Two coupled potential curves

(a) A particle on the line with two internal states has H = −d²/dx² + [[V₁, C], [C, V₂]] (ħ²/2m = 1), with V₁ = 4x² + 4x, V₂ = 9x² − 2x + 2 and C = x/2. Enclose its lowest energy E₀.
(b) As in (a), with C = 3x.

Bounds are rounded outwards (lower ones down, upper ones up). Gaps and percentages come from the rounded numbers as printed.

(a) Each channel obeys −d²/dx² ≥ W′ − W² with a W of its own. So with Uᵢ = Vᵢ + Wᵢ′ − Wᵢ², H ≥ E if U₁ > E and (U₁ − E)(U₂ − E) ≥ C² everywhere.

Take W₁ = 2x + 1 and W₂ = x, and E = 15/16. Then
  U₁ − E = 1/16
  U₂ − E = 8x² − 2x + 33/16
  (U₁ − E)(U₂ − E) − C² = x²/4 − x/8 + 33/256 = (1/4)(x − 1/4)² + 29/256
so E₀ ≥ 15/16 = 0.9375.

Upper bound. Put exp(−a(x − bᵢ)²/2) in channel i, with overlap exp(−a(b₁ − b₂)²/4). For a = 2, b₁ = −1/2 and b₂ = −1/2, the channels' energies are 1 + 1 − 1 = 1 and 1 + 9/4 + 21/4 = 17/2, and their coupling is −1/4. So E₀ ≤ 19/4 − √((15/4)² + 1/16) = 19/4 − √226/4 < 0.9917.

So 0.9375 ≤ E₀ ≤ 0.9917, a gap of 2.7% of the height above the lower adiabatic curve's minimum (2.00). Numerically (uncertified) E₀ ≈ 0.99051. On the same scale the lower bound misses it by 2.7%, and the upper by 0.060%.

(b) Take W₁ = W₂ = 5x/3 + 5/6, and E = 1/6. Then
  U₁ − E = 11x²/9 + 11x/9 + 29/36 = (11/9)(x + 1/2)² + 1/2
  U₂ − E = 56x²/9 − 43x/9 + 101/36
  (U₁ − E)(U₂ − E) − C² = 616x⁴/81 + 143x³/81 − 691x²/108 − 34x/81 + 2929/1296 = (616/81)(x² + 13x/112 − 1/2)² + (125/837)(x + 31/20)² + 59683x²/62496
so E₀ ≥ 1/6 > 0.166.

Take W₁ = 11x/6 + 1 and W₂ = x + 1/6, and E = 1/3. Then
  U₁ − E = 23x²/36 + x/3 + 1/2 = (1/18)(x + 3)² + 7x²/12
  U₂ − E = 8x² − 7x/3 + 95/36
  (U₁ − E)(U₂ − E) − C² = 46x⁴/9 + 127x³/108 − 5303x²/1296 − 31x/108 + 95/72 = (46/9)(x² + 127x/1104 − 1/2)² + (4225/7776)(x + 18/65)² + 292105x²/715392
so E₀ ≥ 1/3 > 0.333.

For a = 2, b₁ = −3/5 and b₂ = −3/5, the channels' energies are 1 + 1 − 24/25 = 26/25 and 1 + 9/4 + 161/25 = 969/100, and their coupling is −9/5. So E₀ ≤ 1073/200 − √((173/40)² + 81/25) < 0.681.

So 0.333 ≤ E₀ ≤ 0.681, a gap of 17% of the height above the lower adiabatic curve's minimum (2.03). Numerically (uncertified) E₀ ≈ 0.6523. On the same scale the lower bounds 0.166 and 0.333 miss it by 24% and 16%, and the upper by 1.4%.